Ground-state bootstrap of coupled anharmonic modes

On the whole of ℝ², with ħ = 1, H = ½(p_x² + p_y²) + V and
  V = x² + x⁴ + 0.5y² + 0.25y⁴ + 0.25x²y² − x³y.
Bound the ground energy E₀ on both sides.

Bounds, including derived ones, are rounded outwards (lower ones down, upper ones up). Widths and growth factors come from the printed numbers, and keep two significant digits.

The ground state is invariant under (x, y) → (−x, −y). The partial derivatives of V are
  V_x = 4x³ − 3x²y + 0.5xy² + 2x
  V_y = −x³ + 0.5x²y + y³ + y
Stationarity, ⟨[H, O]⟩ = 0, gives
  O = xp_x: ⟨p_x²⟩ = 4⟨x⁴⟩ − 3⟨x³y⟩ + 0.5⟨x²y²⟩ + 2⟨x²⟩
  O = yp_y: ⟨p_y²⟩ = −⟨x³y⟩ + 0.5⟨x²y²⟩ + ⟨y⁴⟩ + ⟨y²⟩
  O = xp_y − yp_x: −⟨x⁴⟩ − 3.5⟨x³y⟩ + 3⟨x²y²⟩ + 0.5⟨xy³⟩ − ⟨xy⟩ = 0
So E₀ = ⟨ε⟩, with ε = 3x⁴ − 3x³y + 0.75x²y² + 0.75y⁴ + 2x² + y².

Every state has ⟨O†O⟩ ≥ 0, and the ground state also has ⟨O†[H, O]⟩ ≥ 0, as O cannot lower its energy. For O = ∂_x + W, with a polynomial W, these are ⟨P⟩ ≥ 0 and ⟨N⟩ ≥ 0, where
  P = xV_x + W² − W_x, N = ½V_xx − 2WV_x + 0.5|∇W|², and likewise in the other variables.

From below:
  O = ∂_x + 1.8x − 0.1y: P₁ = 4x⁴ − 3x³y + 0.5x²y² + 5.24x² − 0.36xy + 0.01y² − 1.8
  O = ∂_y − 0.1x + 1.2y: P₂ = −x³y + 0.5x²y² + y⁴ + 0.01x² − 0.24xy + 2.44y² − 1.2
  ε − 0.5P₁ − 0.5P₂ = x⁴ − x³y + 0.25x²y² + 0.25y⁴ − 0.625x² + 0.3xy − 0.225y² + 1.5
This equals 1.34 + vᵀGv, where the positive pivots of G's Gaussian elimination show that it is a sum of squares:
  v = (y², xy, x², 1), G = [0.25, 0, −0.01, −0.1125; 0, 0.27, −0.5, 0.15; −0.01, −0.5, 1, −0.3125; −0.1125, 0.15, −0.3125, 0.16], pivots ≈ 0.25, 0.27, 0.074, 0.0052
Hence E₀ ≥ 1.34.

From above:
  O = ∂_x + 2.6x − 0.1y: N₃ = −20.8x⁴ + 16.4x³y − 3.2x²y² + 0.1xy³ − 4.4x² − 2.6xy + 0.25y² + 4.385
  O = ∂_y − 0.1x + 1.7y: N₄ = −0.2x⁴ + 3.5x³y − 1.7x²y² + 0.2xy³ − 3.4y⁴ + 0.25x² + 0.2xy − 1.9y² + 1.95
  −ε − 0.24N₃ − 0.33N₄ = 2.058x⁴ − 2.091x³y + 0.579x²y² − 0.09xy³ + 0.372y⁴ − 1.0265x² + 0.558xy − 0.433y² − 1.6959
This equals −1.96 + vᵀGv:
  v = (y², xy, x², 1), G = [0.372, −0.045, 0, −0.2165; −0.045, 0.579, −1.0455, 0.279; 0, −1.0455, 2.058, −0.51325; −0.2165, 0.279, −0.51325, 0.2641], pivots ≈ 0.37, 0.57, 0.15, 0.0086
Hence E₀ ≤ 1.96.

Give weight 1 to x and y and weight 2 to each momentum. Both conditions, for all O up to a total weight, and stationarity, for products of two such O, form a semidefinite program in the moments. Its least and greatest ⟨H⟩ bound E₀, and its duals are checked exactly. The width between the bounds is relative to the zero-point energy, E₀ − min V ≈ 1.56.

constraints | free moments | lower | upper | width | seconds
⟨V⟩ with position moments only | 8 | −0.0001 | none | — | 0.02
weight 2, without ⟨O†[H, O]⟩ ≥ 0 | 7 | 1.35 | none | — | 0.02
weight 2 (8 operators) | 7 | 1.35 | 1.91 | 0.36 | 0.04
weight 3 (16 operators) | 15 | 1.5553 | 1.572 | 0.011 | 0.06
weight 4 (30 operators) | 24 | 1.5563727 | 1.55653 | 1.0×10⁻⁴ | 0.1
weight 5 (50 operators) | 39 | 1.55637634 | 1.55637644 | 6.4×10⁻⁸ | 0.4

Trial states give E₀ ≤ 1.568 (Hartree product) and E₀ ≤ 1.55637635 (44 oscillator states a variable). The bootstrap's upper bound passes the first at weight 4.

With constraints left out at weight 4, each bound's distance from the opposite end of the best interval, [1.55637634, 1.55637635], grows by the factor in brackets:

restriction | lower | upper
momenta appear in no product | 1.5527 (×1000) | 1.90 (×2200)
no O above weight 2 mixes variables | 1.5542 (×600) | 1.5620 (×37)
⟨O†O⟩ only without momenta | 1.38 (×48000) | 1.588 (×210)
⟨O†[H, O]⟩ ≥ 0 only to weight 3, stationarity kept | 1.5553 (×290) | 1.572 (×100)
no O of weight 4 acts on x | 1.55562 (×210) | 1.568 (×76)

The same constraints bound other means. The further columns are uncertified.

mean of | certified at weight 4 | a loose optimum at weight 2, without ⟨O†[H, O]⟩ ≥ 0 | Hartree product state
x² | [0.23632, 0.23652] | 0.2857 | 0.23
y² | [0.35233, 0.35252] | 0.42 | 0.35
xy | [0.02883, 0.02892] | 0.022 | 0 within 10⁻⁴
x⁴ | [0.15810, 0.15822] | 0.1116 | 0.15
p_x² | [1.07802, 1.07828] | 0.88 | 1.10

The loose optimum has ⟨x⁴⟩/⟨x²⟩² = 1.37, while the true ratio is in [2.826, 2.834]. O = 0.24x + y + 0.01x²y − 0.02xy² has zero mean, ⟨O[H, O]⟩ ≤ 0.5287 and ⟨O²⟩ ≥ 0.3797, so E₁ − E₀ ≤ 1.393 (diagonalization gives 1.388). The variance of y is at least 0.352, so the dipole sum rule makes its polarizability at least 4 × 0.352² ≥ 0.495.